Free energy of a spin-1/2 Heisenberg cluster on a 3×4 cylinder

Quantum spins a, b, c, d, e, f, g, h, i, j, k, l of size 1/2 have H = ΣJ S·S′ = a·b + c·d + e·f + g·h + i·j + k·l − 2 (a·e + a·i + b·c + b·f + b·j + c·g + c·k + d·h + d·l + e·i + f·g + f·j + g·k + h·l + j·k). With ħ and Boltzmann's constant 1, bound F = −T ln Z at T = 2.

Bounds are rounded outwards (lower ones down, upper ones up), and the gaps between them come from the printed numbers.

There are 2¹² = 4096 states. With X = S(S + 1) = 3/4, the means mₙ of Hⁿ over them are m₁ = 0, m₂ = ΣJ²XX′/3 = (6×(3/4)² + 15×4×(3/4)²)/3 = 99/8 and, with four triangles, aei, bfj, cgk and dhl, m₃ = (2/3)ΣΠ(JX) − ΣJ³XX′/6 = (2/3)(−4×27/8) − (−513/8)/6 = 27/16. Exact integer traces give the next ones as 13077/32, 3555/32, 5066721/256, 3154347/512.

Adding angular momenta, a·b ≥ −3/4, −2 e·(a + i) ≥ −1, −2 a·i ≥ −1/2, −2 c·(b + k) ≥ −1, −2 f·(b + g + j) ≥ −3/2, −2 j·(b + k) ≥ −1, c·d ≥ −3/4, −2 g·(c + k) ≥ −1, −2 d·(h + l) ≥ −1, e·f ≥ −3/4, g·h ≥ −3/4, −2 h·l ≥ −1/2, i·j ≥ −3/4 and k·l ≥ −3/4, so H ≥ −12. Likewise a·b ≤ 1/4, −2 (a·e + a·i + e·i) ≤ 3/2, −2 c·(b + k) ≤ 2, −2 (b·f + b·j + f·j) ≤ 3/2, c·d ≤ 1/4, −2 g·(c + f + k) ≤ 5/2, −2 (d·h + d·l + h·l) ≤ 3/2, e·f ≤ 1/4, g·h ≤ 1/4, i·j ≤ 1/4, −2 j·k ≤ 3/2 and k·l ≤ 1/4, so H ≤ 12.

Z/4096 is the mean over the spectrum of φ(x) = exp(−(1/2)x), whose derivatives alternate in sign. A Gauss, Radau or Lobatto rule replaces the spectrum by a few weighted nodes with the same first K moments. It fixes none, one or both of those two ends as nodes, and the others are the roots of an orthogonal polynomial. By Hermite's remainder it overestimates Z if it has a node at −12, and otherwise underestimates it.
K = 2: Radau gives (11/139) φ(−12) + (128/139) φ(33/32) ≈ 31.93 + 0.55, so F ≥ −23.597.
   Radau gives (128/139) φ(−33/32) + (11/139) φ(12) ≈ 1.5422 + 0.0002, so F ≤ −17.502.
K = 3: Lobatto gives 0.04248 φ(−12) + 0.9141 φ(−1/78) + 0.04346 φ(12) ≈ 17.14 + 0.92 + 0.0001, so F ≥ −22.423.
   Gauss, from the roots of 88x² − 12x − 1089, gives 0.5097 φ((3 − 3√2663)/44) + 0.4903 φ((3 + 3√2663)/44) ≈ 2.861 + 0.082, so F ≤ −18.794.
K = 4: Radau, from the roots of 7818x² − 15589x − 81771, gives 0.012165 φ(−12) + 0.6179 φ(−2.387) + 0.36998 φ(4.381) ≈ 4.908 + 2.038 + 0.041, so F ≥ −20.524.
   Radau, from the roots of 7626x² + 13483x − 79395, gives 0.385966 φ(−4.22955) + 0.6013 φ(2.462) + 0.01269 φ(12) ≈ 3.1988 + 0.1756 + 3×10⁻⁵, so F ≤ −19.067.
K = 5: Lobatto, from the roots of 2285208x² − 248790x − 23846503, gives 0.007086 φ(−12) + 0.50170 φ(−3.1764) + 0.4838 φ(3.285) + 0.007441 φ(12) ≈ 2.859 + 2.456 + 0.094 + 2×10⁻⁵, so F ≥ −20.012.
   Gauss, from the roots of x³ − 0.13508x² − 33.004x − 0.015831, gives 0.18966 φ(−5.6775) + 0.6250 φ(−0.0004797) + 0.1853 φ(5.813) ≈ 3.242 + 0.625 + 0.010, so F ≤ −19.345.
K = 6: Radau, from the roots of x³ − 2.56449x² − 28.1601x + 25.3941, gives 0.002684 φ(−12) + 0.283085 φ(−4.65566) + 0.5802 φ(0.8572) + 0.1340 φ(6.363) ≈ 1.0828 + 2.9032 + 0.3780 + 0.0056, so F ≥ −19.585.
   Radau, from the roots of x³ + 2.3050x² − 28.690x − 25.419, gives 0.1350 φ(−6.247) + 0.58882 φ(−0.8494) + 0.27333 φ(4.791) + 0.0028352 φ(12) ≈ 3.068 + 0.900 + 0.025 + 7×10⁻⁶, so F ≤ −19.404.

Twenty traces took 42 s. Gaps are relative to −T ln 4096 − F, which is 2.82 at the last row's midpoint, and some odd K are skipped.
K | F ≥ | F ≤ | gap
6 | −19.585 | −19.404 | 6.4%
7 | −19.511 | −19.447 | 2.3%
8 | −19.469 | −19.454 | 0.53%
9 | −19.4625 | −19.4584 | 0.15%
10 | −19.45975 | −19.45900 | 0.027%
12 | −19.459266 | −19.459237 | 0.0010%
14 | −19.45924847 | −19.45924773 | 2.6×10⁻⁵%
For the lower bound at K = 6, the floor −9.86 from a certified diagonalization gives −19.520.

The susceptibility has χT = tr M²e^(−H/T)/Z, with M = ΣSᶻ. The same rules bound that trace, on the spectrum weighted by M², and it is divided by the opposite bound on Z. The mean of M² over all states is ΣX/3 = 3, that of M²H is (2/9)ΣJXX′ = −3, and higher powers of H give 141/4, −333/4, 33945/32, −13557/4. With K = 12:
T | F ≥ | F ≤ | χT ≥ | χT ≤
8 | −67.308 | −67.307 | 3.352 | 3.353
4 | −34.772 | −34.771 | 3.633 | 3.634
2 | −19.460 | −19.459 | 3.871 | 3.872
1 | −13.10 | −13.08 | 3.24 | 3.32
1/2 | −11.38 | −10.76 | 0.55 | 5.87